Consistent marginals for the spin-1 XYZ chain with a field along x

Each site n ∈ ℤ has a spin Sₙ of length 1 (ħ = 1), and

H = Σₙ [SˣₙSˣₙ₊₁ + 0.5 SʸₙSʸₙ₊₁ + 0.2 SᶻₙSᶻₙ₊₁ − 3 Sˣₙ].

Bound the ground-state energy per site, e, by requiring a cluster's density matrix to look translation invariant.

Gaps and percentages come from the printed, rounded numbers.

On S₁S₂S₃, sharing each term equally among its copies gives

K = (1/2) (Sˣ₁Sˣ₂ + Sˣ₂Sˣ₃) + (1/4) (Sʸ₁Sʸ₂ + Sʸ₂Sʸ₃) + (1/10) (Sᶻ₁Sᶻ₂ + Sᶻ₂Sᶻ₃) − Sˣ₁ − Sˣ₂ − Sˣ₃,

whose translates add up to H. The lowest of the 27 levels of K is −2.1101. So e ≥ −2.1101 (bounds are verified and rounded outwards). Averaged over translations, the true state has the same reduced density matrix (marginal) on S₁S₂ and S₂S₃, and minimizing ⟨K⟩ under that condition raises the bound to −2.0109. To see what matters, each row below requires one more operator to have the same mean on all its copies in the cluster. Each was picked for its gain and simplicity, from up to 13 tried at that step.

operator | copies' means in the previous optimal density matrix | e ≥ | part of the full gain so far
Sˣₙ | 0.92, 0.14, 0.92 | −2.0110 | 99.9%

The multipliers of these conditions add terms that cancel between translates. Rounded, they give the certificate

K′ = 0.5 Sˣ₁Sˣ₂ + 0.5 Sˣ₂Sˣ₃ + 0.25 Sʸ₁Sʸ₂ + 0.25 Sʸ₂Sʸ₃ + 0.1 Sᶻ₁Sᶻ₂ + 0.1 Sᶻ₂Sᶻ₃ − 0.75 Sˣ₁ − 1.5 Sˣ₂ − 0.75 Sˣ₃.

The lowest of the 27 levels of K′ is −2.01111. So e ≥ −2.0112. The last row's −2.0110 uses the multipliers before rounding, and the full −2.0109 uses all the conditions, in separate certificates.

On S₁…S₄, equal shares give −2.07118, and equal marginals on S₁S₂S₃ and S₂S₃S₄ give −2.00988.

operator | copies' means in the previous optimal density matrix | e ≥ | part of the full gain so far
Sˣₙ | 0.97, 0.52, 0.52, 0.97 | −2.01020 | 99.5%

Rounded, the multipliers of these conditions give

K″ = (1/3) Sˣ₁Sˣ₂ + (1/3) Sˣ₂Sˣ₃ + (1/3) Sˣ₃Sˣ₄ + (1/6) Sʸ₁Sʸ₂ + (1/6) Sʸ₂Sʸ₃ + (1/6) Sʸ₃Sʸ₄ + (1/12) Sᶻ₁Sᶻ₂ + (1/30) Sᶻ₂Sᶻ₃ + (1/12) Sᶻ₃Sᶻ₄ − (5/12) Sˣ₁ − (13/12) Sˣ₂ − (13/12) Sˣ₃ − (5/12) Sˣ₄.

The lowest of the 81 levels of K″ is −2.01016. So e ≥ −2.01016. This beats the last row, because rounding has also made the shares of SᶻₙSᶻₙ₊₁ unequal. The full −2.00988 uses all the conditions, in a separate certificate.

Matrix-product states of bond dimension χ give e ≤ −2.00904 (χ = 2) and −2.00905 (χ = 4 to 32). The best product state found has −2.00000, so the correlation energy is about 0.00905. The table's three lower bounds impose no condition, equal means for the terms of H, and equal marginals. The gap from the third to −2.00905 is given relative to the correlation energy.

cluster | states | no condition | terms of H | marginals | gap | time
S₁S₂ | 9 | −2.0128 | −2.0128 | −2.0128 | 41% | 0.3 s
S₁S₂S₃ | 27 | −2.1101 | −2.0110 | −2.0109 | 20% | 0.02 s
S₁…S₄ | 81 | −2.07118 | −2.00988 | −2.00988 | 9.2% | 0.1 s

Hence −2.00988 ≤ e ≤ −2.00905. The lower bound comes from the marginals on S₁…S₄, by a separate certificate that is not printed. On S₁…S₄, operators outside H add nothing to the digits of −2.00988.

uncertified mean | optimum on 3 spins | on 4 | trial state
SˣₙSˣₙ₊₁ | 0.982 | 0.981 | 0.985
SʸₙSʸₙ₊₁ | −0.081 | −0.074 | −0.066
SᶻₙSᶻₙ₊₁ | 0.063 | 0.057 | 0.054
Sˣₙ | 0.988 | 0.988 | 0.990

The optimum has entropy under 0.01 bits on S₁S₂S₃ but 0.08 on S₁S₂, a drop that no translation-invariant state can have. On S₁…S₄ the drop is 0.085 bits.

With coefficient g on O = Sˣₙ, equal marginals within S₁…S₄ and freshly optimized trial states with χ ≤ 16 give:

g | e ≥ | e ≤ | product state | gap | ⟨O⟩ at the optimum | in the trial state
−0.75 | −1.0481 | −1.0423 | −1.0000 | 14% | 0.001 | 0.0005
−1.5 | −1.055 | −1.043 | −1.000 | 28% | 0.043 | 0.009
−3 | −2.00988 | −2.00905 | −2.00000 | 9.2% | 0.988 | 0.990
−4.5 | −3.503943 | −3.503875 | −3.500000 | 1.8% | 0.999 | 0.999
−6 | −5.002553 | −5.002534 | −5.000000 | 0.75% | 0.999 | 0.999